Uncertainty principles compared for a quartic-plus-sextic potential in two dimensions

(a) A particle in two dimensions has H = −∇² + V with V = r⁶/2 + r⁴ (ħ²/2m = 1). E₀ is its lowest energy. Find which inequalities for the kinetic energy T bound E₀, and how well.
(b) E₀ is its lowest energy with angular momentum ℓ = 1. The rest is as in (a).
(c) E₀ is its lowest energy with angular momentum ℓ = 2. The rest is as in (a).

Bounds are rounded outwards (lower ones down, upper ones up). Gaps and percentages come from the rounded numbers as printed.

(a) The ground state has no node, so work among radial states. Here ∇²ψ = ψ″ + ψ′/r, with weight r.

The radial field r^q has divergence (q + 1)r^(q − 1), so Cauchy–Schwarz gives 4T⟨r^(2q)⟩ ≥ (q + 1)²⟨r^(q − 1)⟩². The power means ⟨r^k⟩^(1/k) grow with k.

Hardy, q = −1. T ≥ 0, so H ≥ U = r⁶/2 + r⁴, and
  U = r⁶/2 + r⁴ ≥ 0
gives E₀ ≥ 0.

Coulomb, q = 0. With s = 1/⟨1/r⟩, T ≥ 1/(4s²), while ⟨r⁶⟩ ≥ s⁶ and ⟨r⁴⟩ ≥ s⁴. So ⟨H⟩ ≥ F = s⁶/2 + s⁴ + 1/(4s²), and
  s²(F − 4/5) = s⁸/2 + s⁶ − 4s²/5 + 1/4 = (1/2)(s⁴ + s² − 2/3)² + (1/6)(s² − 2/5)² + 1/900 ≥ 0
gives E₀ ≥ 4/5 = 0.8.

Heisenberg, q = 1. With s = √⟨r²⟩, T ≥ 1/s², while ⟨r⁶⟩ ≥ s⁶ and ⟨r⁴⟩ ≥ s⁴. So ⟨H⟩ ≥ F = s⁶/2 + s⁴ + 1/s², and
  s²(F − 25/12) = s⁸/2 + s⁶ − 25s²/12 + 1 = (1/2)(s⁴ + s² − 6/5)² + (7/10)(s² − 53/84)² + 67/50400 ≥ 0
gives E₀ ≥ 25/12 > 2.083.

Upper bound. The mean energy of any trial state is at least E₀. The state ψ = e^(−ar²/2) has ⟨rⁿ⁺²⟩/⟨rⁿ⟩ = (n + 2)/(2a), and kinetic energy a. So ⟨H⟩ = a + 3/a³ + 2/a², which has a minimum near a = 2.03, and a = 2 gives E₀ ≤ 2 + 3/8 + 1/2 = 23/8 = 2.875.

A more flexible state does better. Take ψ = (1 + r²)φ with φ = e^(−3r²/2), so that ψ′/φ = −3r³ − r. Averaging over the normalized φ², ⟨rⁿ⁺²⟩/⟨rⁿ⟩ = (n + 2)/6, so ⟨r²⟩ = 1/3, ⟨r⁴⟩ = 2/9, ⟨r⁶⟩ = 2/9, ⟨r⁸⟩ = 8/27 and ⟨r¹⁰⟩ = 40/81. Then
  norm = ⟨r⁴ + 2r² + 1⟩ = 2/9 + 2/3 + 1 = 17/9
  kinetic = ⟨9r⁶ + 6r⁴ + r²⟩ = 2 + 4/3 + 1/3 = 11/3
  potential = ⟨r¹⁰/2 + 2r⁸ + 5r⁶/2 + r⁴⟩ = 20/81 + 16/27 + 5/9 + 2/9 = 131/81
and E₀ ≤ (11/3 + 131/81)/(17/9) = 428/153 < 2.798.

So 2.083 ≤ E₀ ≤ 2.798, a gap of 26% of the zero-point energy. Numerically (uncertified) E₀ ≈ 2.7860. On the same scale the lower bounds 0.000, 0.800 and 2.083 miss it by 100%, 71% and 25%, and the upper bounds 2.875 and 2.798 by 3.2% and 0.43%.

(b) Writing ψ = re^(iθ)f(r) makes f a radial function in 4 dimensions, with ∇²f = f″ + 3f′/r and weight r³.

The radial field r^q has divergence (q + 3)r^(q − 1), so Cauchy–Schwarz gives 4T⟨r^(2q)⟩ ≥ (q + 3)²⟨r^(q − 1)⟩².

Hardy, q = −1. T ≥ ⟨1/r²⟩, so H ≥ U = r⁶/2 + r⁴ + 1/r², and
  r²(U − 33/16) = r⁸/2 + r⁶ − 33r²/16 + 1 = r²(r² − 3/4)²(r²/2 + 7/4) + (75/32)(r² − 13/20)² + 5/512 ≥ 0
gives E₀ ≥ 33/16 > 2.062.

Coulomb, q = 0. With s = 1/⟨1/r⟩, T ≥ 9/(4s²), while ⟨r⁶⟩ ≥ s⁶ and ⟨r⁴⟩ ≥ s⁴. So ⟨H⟩ ≥ F = s⁶/2 + s⁴ + 9/(4s²), and
  s²(F − 11/3) = s⁸/2 + s⁶ − 11s²/3 + 9/4 = (1/2)(s⁴ + s² − 5/3)² + (7/6)(s² − 6/7)² + 1/252 ≥ 0
gives E₀ ≥ 11/3 > 3.666.

Heisenberg, q = 1. With s = √⟨r²⟩, T ≥ 4/s², while ⟨r⁶⟩ ≥ s⁶ and ⟨r⁴⟩ ≥ s⁴. So ⟨H⟩ ≥ F = s⁶/2 + s⁴ + 4/s², and
  s²(F − 137/25) = s⁸/2 + s⁶ − 137s²/25 + 4 = (s² − 1)²(s⁴/2 + 2s² + 31/50) + (72/25)(s² − 13/12)² ≥ 0
gives E₀ ≥ 137/25 = 5.48.

Upper bound. The state f = e^(−ar²/2) has ⟨rⁿ⁺²⟩/⟨rⁿ⟩ = (n + 4)/(2a), and kinetic energy 2a. So ⟨H⟩ = 2a + 12/a³ + 6/a², which has a minimum near a = 2.38, and a = 5/2 gives E₀ ≤ 5 + 96/125 + 24/25 = 841/125 = 6.728.

A more flexible state does better. Take f = (1 + 4r²/3)φ with φ = e^(−5r²/3), so that f′/φ = −40r³/9 − 2r/3. Averaging over the normalized φ², ⟨rⁿ⁺²⟩/⟨rⁿ⟩ = 3(n + 4)/20, so ⟨r²⟩ = 3/5, ⟨r⁴⟩ = 27/50, ⟨r⁶⟩ = 81/125, ⟨r⁸⟩ = 243/250 and ⟨r¹⁰⟩ = 2187/1250. Then
  norm = ⟨16r⁴/9 + 8r²/3 + 1⟩ = 24/25 + 8/5 + 1 = 89/25
  kinetic = ⟨1600r⁶/81 + 160r⁴/27 + 4r²/9⟩ = 64/5 + 16/5 + 4/15 = 244/15
  potential = ⟨8r¹⁰/9 + 28r⁸/9 + 19r⁶/6 + r⁴⟩ = 972/625 + 378/125 + 513/250 + 27/50 = 4482/625
and E₀ ≤ (244/15 + 4482/625)/(89/25) = 43946/6675 < 6.584.

So 5.480 ≤ E₀ ≤ 6.584, a gap of 17% of the height above the bottom of the well. Numerically (uncertified) E₀ ≈ 6.5582. On the same scale the lower bounds 2.062, 3.666 and 5.480 miss it by 69%, 44% and 16%, and the upper bounds 6.728 and 6.584 by 2.6% and 0.39%.

(c) Writing ψ = r²e^(2iθ)f(r) makes f a radial function in 6 dimensions, with ∇²f = f″ + 5f′/r and weight r⁵.

The radial field r^q has divergence (q + 5)r^(q − 1), so Cauchy–Schwarz gives 4T⟨r^(2q)⟩ ≥ (q + 5)²⟨r^(q − 1)⟩².

Hardy, q = −1. T ≥ 4⟨1/r²⟩, so H ≥ U = r⁶/2 + r⁴ + 4/r², and
  r²(U − 27/5) = r⁸/2 + r⁶ − 27r²/5 + 4 = (r² − 1)²(r⁴/2 + 2r² + 31/10) + (2/5)(r² − 3/2)² ≥ 0
gives E₀ ≥ 27/5 = 5.4.

Coulomb, q = 0. With s = 1/⟨1/r⟩, T ≥ 25/(4s²), while ⟨r⁶⟩ ≥ s⁶ and ⟨r⁴⟩ ≥ s⁴. So ⟨H⟩ ≥ F = s⁶/2 + s⁴ + 25/(4s²), and
  s²(F − 15/2) = s⁸/2 + s⁶ − 15s²/2 + 25/4 = (s² − 7/6)²(s⁴/2 + 13s²/6 + 19/8) + 2(s² − 265/216)² + 41/5832 ≥ 0
gives E₀ ≥ 15/2 = 7.5.

Heisenberg, q = 1. With s = √⟨r²⟩, T ≥ 9/s², while ⟨r⁶⟩ ≥ s⁶ and ⟨r⁴⟩ ≥ s⁴. So ⟨H⟩ ≥ F = s⁶/2 + s⁴ + 9/s², and
  s²(F − 29/3) = s⁸/2 + s⁶ − 29s²/3 + 9 = (1/2)(s⁴ + s² − 16/5)² + (97/36)(s² − 6/5)² + s⁴/180 ≥ 0
gives E₀ ≥ 29/3 > 9.666.

Upper bound. The state f = e^(−ar²/2) has ⟨rⁿ⁺²⟩/⟨rⁿ⟩ = (n + 6)/(2a), and kinetic energy 3a. So ⟨H⟩ = 3a + 30/a³ + 12/a², which has a minimum near a = 2.68, and a = 5/2 gives E₀ ≤ 15/2 + 48/25 + 48/25 = 567/50 = 11.34.

A more flexible state does better. Take f = (1 + 5r²/4)φ with φ = e^(−7r²/4), so that f′/φ = −35r³/8 − r. Averaging over the normalized φ², ⟨rⁿ⁺²⟩/⟨rⁿ⟩ = (n + 6)/7, so ⟨r²⟩ = 6/7, ⟨r⁴⟩ = 48/49, ⟨r⁶⟩ = 480/343, ⟨r⁸⟩ = 5760/2401 and ⟨r¹⁰⟩ = 11520/2401. Then
  norm = ⟨25r⁴/16 + 5r²/2 + 1⟩ = 75/49 + 15/7 + 1 = 229/49
  kinetic = ⟨1225r⁶/64 + 35r⁴/4 + r²⟩ = 375/14 + 60/7 + 6/7 = 507/14
  potential = ⟨25r¹⁰/32 + 45r⁸/16 + 3r⁶ + r⁴⟩ = 9000/2401 + 16200/2401 + 1440/343 + 48/49 = 768/49
and E₀ ≤ (507/14 + 768/49)/(229/49) = 5085/458 < 11.103.

So 9.666 ≤ E₀ ≤ 11.103, a gap of 13% of the height above the bottom of the well. Numerically (uncertified) E₀ ≈ 11.0661. On the same scale the lower bounds 5.400, 7.500 and 9.666 miss it by 51%, 32% and 13%, and the upper bounds 11.340 and 11.103 by 2.5% and 0.33%.